Zero-point isotope shift between ¹⁴N¹⁶O⁻ and ¹⁵N¹⁶O⁻

The ³Σ⁻ state of ¹⁴N¹⁶O⁻, not rotating and with electron spin ignored, is modelled in cm⁻¹ on the whole line by

H = −10.9277 d²/dx² + V, V = 45530y² + 200y³ + 4100y⁴ − 900y⁵, y = 1 − e⁻ˣ < 1.

Here x = 2.2(r − 1.269) for a bond length r in Å, and the reduced mass 7.46643 u gives the kinetic coefficient K = 10.9277. V was fitted to B3LYP/def2-TZVPPD energies from 1.08 to 1.62 Å (rms error 20 cm⁻¹ about its unrounded minimum) and made to keep a single well outside that range; the rounded numbers define H.

For ¹⁵N¹⁶O⁻ (reduced mass 7.74077 u) V is the same and K = 10.5404. With E(K) the lowest eigenvalue, bound Δ = E(10.9277) − E(10.5404), and the rms spread of r in ¹⁴N¹⁶O⁻. All claims are about this model, not about experiment.

Bounds, including derived ones and any figure marked "at least", are rounded outwards (lower ones down, upper ones up). Percentages of Δ come from the printed bounds, and ⟨V⟩ is the printed upper bound less the kinetic energy.

Sturm's theorem gives V ≥ 45600(y + 2×10⁻⁵)² − 0.33, a Morse curve, so at each K used below

E(K) ≥ 1.00002√(45600K) − K/4 − 0.33.

This is 702.858 for ¹⁴N¹⁶O⁻ and 690.332 for ¹⁵N¹⁶O⁻. The state exp(−px − be⁻ˣ) has kinetic energy Kp/2. For ¹⁴N¹⁶O⁻, p = 64.2 and b = 64.7 give 350.77917 and ⟨V⟩ ≈ 352.59951, so E ≤ 703.37868, with energy variance 1.674. For ¹⁵N¹⁶O⁻, p = 65.4 and b = 65.9 give 344.67108 and ⟨V⟩ ≈ 346.16560, so E ≤ 690.83668, with energy variance 1.869. From V ≥ 46000y² − 16, the next levels are at least 2086 and 2049. Temple's inequality subtracts 1.674/1382.6 and 1.869/1358.2, leaving the lower bounds 703.37746 and 690.83529.

Subtracting gives 12.0 ≤ Δ ≤ 13.1 with the Morse bound. But H is linear in K, so E(K) is concave, and the slope Δ/0.3873 lies between those of chords reaching a distance h further out on either side, to fictitious masses. Errors in E are then multiplied by 0.3873/h, while curvature costs more as h grows. With h = 0.4, the Morse formula gives E(11.3277) ≥ 715.561 and E(10.1404) ≥ 677.15, so

(715.561 − 703.37868)/0.4 ≤ Δ/0.3873 ≤ (690.83668 − 677.15)/0.4, or 11.7 ≤ Δ ≤ 13.3.

The table repeats this with three grades of bound on E, each also calculated at the fictitious masses. The last multiplies the trial state by a sextic in y (4 ms per mass), which gives [703.378373, 703.378375] and [690.836275, 690.836276] for the two real ones.

Δ from | Morse | Temple | Temple, 7 functions
subtraction | [12.0, 13.1] | [12.5407, 12.5434] | [12.542097, 12.542100]
h = 5 | [11.1, 14.8] | [11.2, 14.7] | [11.2, 14.7]
h = 2 | [11.7, 13.5] | [11.9, 13.4] | [11.9, 13.4]
h = 0.4 | [11.7, 13.3] | [12.31, 12.79] | [12.31, 12.79]
h = 0.1 | [10.3, 14.7] | [12.39, 12.70] | [12.40, 12.69]
h = 0.02 | [2, 23] | [12.39, 12.70] | [12.42, 12.67]

With the Morse bound, subtraction (8.8% of Δ) beats the best chords (13%, at h = 0.4). With Temple's, subtraction (0.022% of Δ) beats the best chords (2.5%, at h = 0.1). With 7 functions, subtraction (2.4×10⁻⁵% of Δ) beats the best chords (2.0%, at h = 0.02). The table's best ends give 12.542097 ≤ Δ ≤ 12.542100 cm⁻¹. The harmonic rule √45530·(√10.9277 − √10.5404) = 12.6125 is too high by at least 0.070; less the Morse term 0.3873/4 it is 12.5157, too low by at least 0.026.

The slope dE/dK is ⟨−d²/dx²⟩. Chords to K = 10.9277 ± 0.01, with 11 functions, put it between 32.0848 and 32.0997, so Heisenberg's inequality gives Var x ≥ 1/(4·32.0997). In the other direction, the sum rule Σₙ(Eₙ − E₀)|x₀ₙ|² = 10.9277 gives Var x ≤ 10.9277/(E₁ − E₀). From V ≥ 46000y² − 16, E₂ ≥ 3460, and Lehmann's method with 10 functions proves E₁ − E₀ ≥ 1391.9. Dividing by the scale 2.2 Å⁻¹, the rms spread of r in ¹⁴N¹⁶O⁻ lies in [4.011, 4.028] pm. A grid solution has 4.020 pm, with 0.78% of the sum rule beyond n = 1 (both uncertified). The harmonic value 4.0006 pm is too low by at least 0.010 pm.

Gaps and ratios use the printed bounds unless stated. Intermediate decimals and uncertified values are each rounded from full precision.